Ternary alloy on the compressed body-centred tetragonal lattice: how to share the energy among clusters

The infinite compressed body-centred tetragonal lattice consists of the integer points (x, y, z) with all three coordinates even or all odd, with metric R² = 2x² + 2y² + z². Each site holds an atom X, Y or Z. An X or Y has the energy −μ, and a pair of them has V, labelled by its symmetry class and species. Z has no energy.

class | R² | example | pairs per site
1 | 4 | (0,0,0) to (0,0,2) | 1
2 | 5 | (0,0,0) to (1,1,1) | 4

Bound the ground-state energy per site, E₀, for (V₁_XX, V₁_YY, V₁_XY, V₂_XX, V₂_YY, V₂_XY, μ_X, μ_Y) = (−3, 3, −3, 2, 1, 1, 3, 5), (4, 4, −1, 1, 3, −1, 5, 8) and (5, 4, −1, 4, 1, 1, 4, 13).

With θ and P the fractions of sites and of ordered pairs that hold those species, the energy per site is E = V₁_XX P₁_XX + V₁_YY P₁_YY + 2V₁_XY P₁_XY + 4V₂_XX P₂_XX + 4V₂_YY P₂_YY + 8V₂_XY P₂_XY − μ_X θ_X − μ_Y θ_Y. If a cluster's energy ε averages to E over its symmetry images, then E₀ ≥ min ε. Equal shares divide each coefficient by the number of such terms in the cluster. Optimized shares, from a linear program, move weight between terms that are congruent under the lattice's symmetries. Consistent marginals also allow differences of congruent products that are not in H, which average to zero too. Every bound is checked exactly on all states. The clusters need not be nested, and a site's letter also stands for its value.

sites | cluster | terms in θ_X, θ_Y, P₁_XX, P₁_YY, P₁_XY, P₂_XX, P₂_YY, P₂_XY | states up to symmetry
4 | a (0,0,0), b (−1,−1,1), c (1,1,1), d (0,0,2) | 4, 4, 1, 1, 2, 4, 4, 8 | 36
6 | a (1,1,−1), b (0,0,0), c (2,0,0), d (0,2,0), e (2,2,0), f (1,1,1) | 6, 6, 1, 1, 2, 8, 8, 16 | 126
8 | a (1,−1,−1), b (1,1,−1), c (0,0,0), d (2,0,0), e (1,−1,1), f (1,1,1), g (0,0,2), k (2,0,2) | 8, 8, 4, 4, 8, 12, 12, 24 | 1035

The 4-site cluster can be checked by hand. The table below lists its states up to symmetry, with their sums of the terms in θ_X, θ_Y, P₁_XX, P₁_YY, P₁_XY, P₂_XX, P₂_YY, P₂_XY, and their energies.
For (−3, 3, −3, 2, 1, 1, 3, 5), equal shares for (θ_X, θ_Y, P₁_XX, P₁_YY, P₁_XY, P₂_XX, P₂_YY, P₂_XY) are (−3/4, −5/4, −3, 3, −3, 2, 1, 1), which gives ε₁ ≥ −5. Adding (aˣ + dˣ) − (bˣ + cˣ) + (1/2)(aʸ + dʸ) − (1/2)(bʸ + cʸ) (aˣ is 1 if a holds X, and otherwise 0), which averages to 0, gives ε₁′ ≥ −7/2.
For (4, 4, −1, 1, 3, −1, 5, 8), equal shares are (−5/4, −2, 4, 4, −1, 1, 3, −1), which gives ε₂ ≥ −29/4. Adding −(2/3)(aʸ + dʸ) + (2/3)(bʸ + cʸ) + (3/8)(aʸbˣ + aʸcˣ + bˣdʸ + cˣdʸ) − (3/8)(aˣbʸ + aˣcʸ + bʸdˣ + cʸdˣ), which averages to 0, gives ε₂′ ≥ −20/3.
For (5, 4, −1, 4, 1, 1, 4, 13), equal shares are (−1, −13/4, 5, 4, −1, 4, 1, 1), which gives ε₃ ≥ −31/4. Adding (aˣ + dˣ) − (bˣ + cˣ) − (7/4)(aʸ + dʸ) + (7/4)(bʸ + cʸ) + (1/2)(aʸbˣ + aʸcˣ + bˣdʸ + cˣdʸ) − (1/2)(aˣbʸ + aˣcʸ + bʸdˣ + cʸdˣ), which averages to 0, gives ε₃′ ≥ −6.

abcd | sums of its terms | 4ε₁ | 4ε₁′ | 4ε₂ | 24ε₂′ | 4ε₃ | 2ε₃′
ZZZZ | 0, 0, 0, 0, 0, 0, 0, 0 | 0 | 0 | 0 | 0 | 0 | 0
ZZZX | 1, 0, 0, 0, 0, 0, 0, 0 | −3 | 1 | −5 | −30 | −4 | 0
ZZZY | 0, 1, 0, 0, 0, 0, 0, 0 | −5 | −3 | −8 | −64 | −13 | −10
ZZXZ | 1, 0, 0, 0, 0, 0, 0, 0 | −3 | −7 | −5 | −30 | −4 | −4
ZZXX | 2, 0, 0, 0, 0, 1, 0, 0 | 2 | 2 | −6 | −36 | 8 | 4
ZZXY | 1, 1, 0, 0, 0, 0, 0, 1 | −4 | −6 | −17 | −109 | −13 | −11
ZZYZ | 0, 1, 0, 0, 0, 0, 0, 0 | −5 | −7 | −8 | −32 | −13 | −3
ZZYX | 1, 1, 0, 0, 0, 0, 0, 1 | −4 | −2 | −17 | −95 | −13 | −2
ZZYY | 0, 2, 0, 0, 0, 0, 1, 0 | −6 | −6 | −4 | −24 | −22 | −11
ZXXZ | 2, 0, 0, 0, 0, 0, 0, 0 | −6 | −14 | −10 | −60 | −8 | −8
ZXXX | 3, 0, 0, 0, 0, 2, 0, 0 | 7 | 3 | −7 | −42 | 20 | 8
ZXXY | 2, 1, 0, 0, 0, 0, 0, 2 | −3 | −9 | −26 | −154 | −13 | −12
ZXYZ | 1, 1, 0, 0, 0, 0, 0, 0 | −8 | −14 | −13 | −62 | −17 | −7
ZXYX | 2, 1, 0, 0, 0, 1, 0, 1 | 1 | −1 | −18 | −101 | −1 | 2
ZXYY | 1, 2, 0, 0, 0, 0, 1, 1 | −5 | −9 | −13 | −69 | −22 | −12
ZYYZ | 0, 2, 0, 0, 0, 0, 0, 0 | −10 | −14 | −16 | −64 | −26 | −6
ZYYX | 1, 2, 0, 0, 0, 0, 0, 2 | −5 | −5 | −29 | −160 | −22 | −4
ZYYY | 0, 3, 0, 0, 0, 0, 2, 0 | −7 | −9 | 0 | 16 | −31 | −12
XZZX | 2, 0, 1, 0, 0, 0, 0, 0 | −18 | −10 | 6 | 36 | 12 | 10
XZZY | 1, 1, 0, 0, 1, 0, 0, 0 | −20 | −14 | −17 | −118 | −21 | −12
XZXX | 3, 0, 1, 0, 0, 2, 0, 0 | −5 | −1 | 9 | 54 | 40 | 22
XZXY | 2, 1, 0, 0, 1, 1, 0, 1 | −11 | −9 | −22 | −139 | −5 | −5
XZYX | 2, 1, 1, 0, 0, 0, 0, 2 | −15 | −9 | −10 | −62 | 7 | 9
XZYY | 1, 2, 0, 0, 1, 0, 1, 1 | −17 | −13 | −17 | −111 | −26 | −12
XXXX | 4, 0, 1, 0, 0, 4, 0, 0 | 8 | 8 | 12 | 72 | 68 | 34
XXXY | 3, 1, 0, 0, 1, 2, 0, 2 | −2 | −4 | −27 | −160 | 11 | 2
XXYX | 3, 1, 1, 0, 0, 2, 0, 2 | −2 | 0 | −7 | −44 | 35 | 21
XXYY | 2, 2, 0, 0, 1, 1, 1, 2 | −8 | −8 | −22 | −132 | −10 | −5
XYYX | 2, 2, 1, 0, 0, 0, 0, 4 | −12 | −8 | −26 | −160 | 2 | 8
XYYY | 1, 3, 0, 0, 1, 0, 2, 2 | −14 | −12 | −17 | −104 | −31 | −12
YZZY | 0, 2, 0, 1, 0, 0, 0, 0 | 2 | 6 | 0 | −32 | −10 | −12
YZXY | 1, 2, 0, 1, 0, 0, 0, 2 | 7 | 7 | −13 | −92 | −6 | −10
YZYY | 0, 3, 0, 1, 0, 0, 2, 0 | 5 | 7 | 16 | 80 | −15 | −11
YXXY | 2, 2, 0, 1, 0, 0, 0, 4 | 12 | 8 | −26 | −152 | −2 | −8
YXYY | 1, 3, 0, 1, 0, 0, 2, 2 | 10 | 8 | 3 | 20 | −11 | −9
YYYY | 0, 4, 0, 1, 0, 0, 4, 0 | 8 | 8 | 32 | 192 | −20 | −10

For (−3, 3, −3, 2, 1, 1, 3, 5), take species Y where z ≡ 0 mod 4; species X for 2; otherwise species Z (4-site cell). Its moments (θ_X, θ_Y, P₁_XX, P₁_YY, P₁_XY, P₂_XX, P₂_YY, P₂_XY) are (1/4, 1/4, 0, 0, 1/4, 0, 0, 0), so E₀ ≤ −7/2. The table gives a lowest state of each cluster under equal shares, and its lower bounds. Gaps, in brackets, are relative to the ordering energy (a uniformly random configuration’s energy minus this one’s), −10/9 + 7/2 = 43/18. Consistent marginals gain nothing over optimized shares on these clusters. An entry “same” repeats the bound to its left.

sites | lowest state | equal | optimized
4 | XZZY | −5 (63%) | −7/2
6 | XZZZZY | −13/3 (35%) | −7/2
8 | ZZXXZZYY | −7/2 | same

So E₀ = −7/2. On 4 sites equal shares pick XZZY, which, averaged over the cluster's symmetries, gives ⟨bˣ⟩ = 0 but ⟨aˣ⟩ = 1/2, although these are congruent.

For (4, 4, −1, 1, 3, −1, 5, 8), take species Y where z ≡ 0 mod 3; otherwise species X (3-site cell). Its moments are (2/3, 1/3, 1/3, 0, 1/3, 1/3, 0, 1/3), so E₀ ≤ −20/3. Gaps, in brackets, are relative to the ordering energy, −25/9 + 20/3 = 35/9. Consistent marginals gain nothing over optimized shares on these clusters.

sites | lowest state | equal | optimized
4 | ZYYX | −29/4 (15%) | −20/3
6 | ZYYYYX | −49/6 (39%) | −20/3
8 | YYXXXXYY | −53/6 (56%) | −20/3

So E₀ = −20/3. On 4 sites equal shares pick ZYYX, which gives ⟨bʸ⟩ = 1 but ⟨aʸ⟩ = 0.

For (5, 4, −1, 4, 1, 1, 4, 13), take species Z where z ≡ 0 mod 3; otherwise species Y (3-site cell). Its moments are (0, 2/3, 0, 1/3, 0, 0, 1/3, 0), so E₀ ≤ −6. Gaps, in brackets, are relative to the ordering energy, −16/9 + 6 = 38/9. Consistent marginals gain nothing over optimized shares on these clusters.

sites | lowest state | equal | optimized
4 | ZYYY | −31/4 (41%) | −6
6 | ZYYYYY | −53/6 (67%) | −6
8 | XXZZYYYY | −20/3 (16%) | −6

So E₀ = −6.

The linear programs for the two largest clusters took 0.06 s on 6 sites and 0.6 s on 8 sites.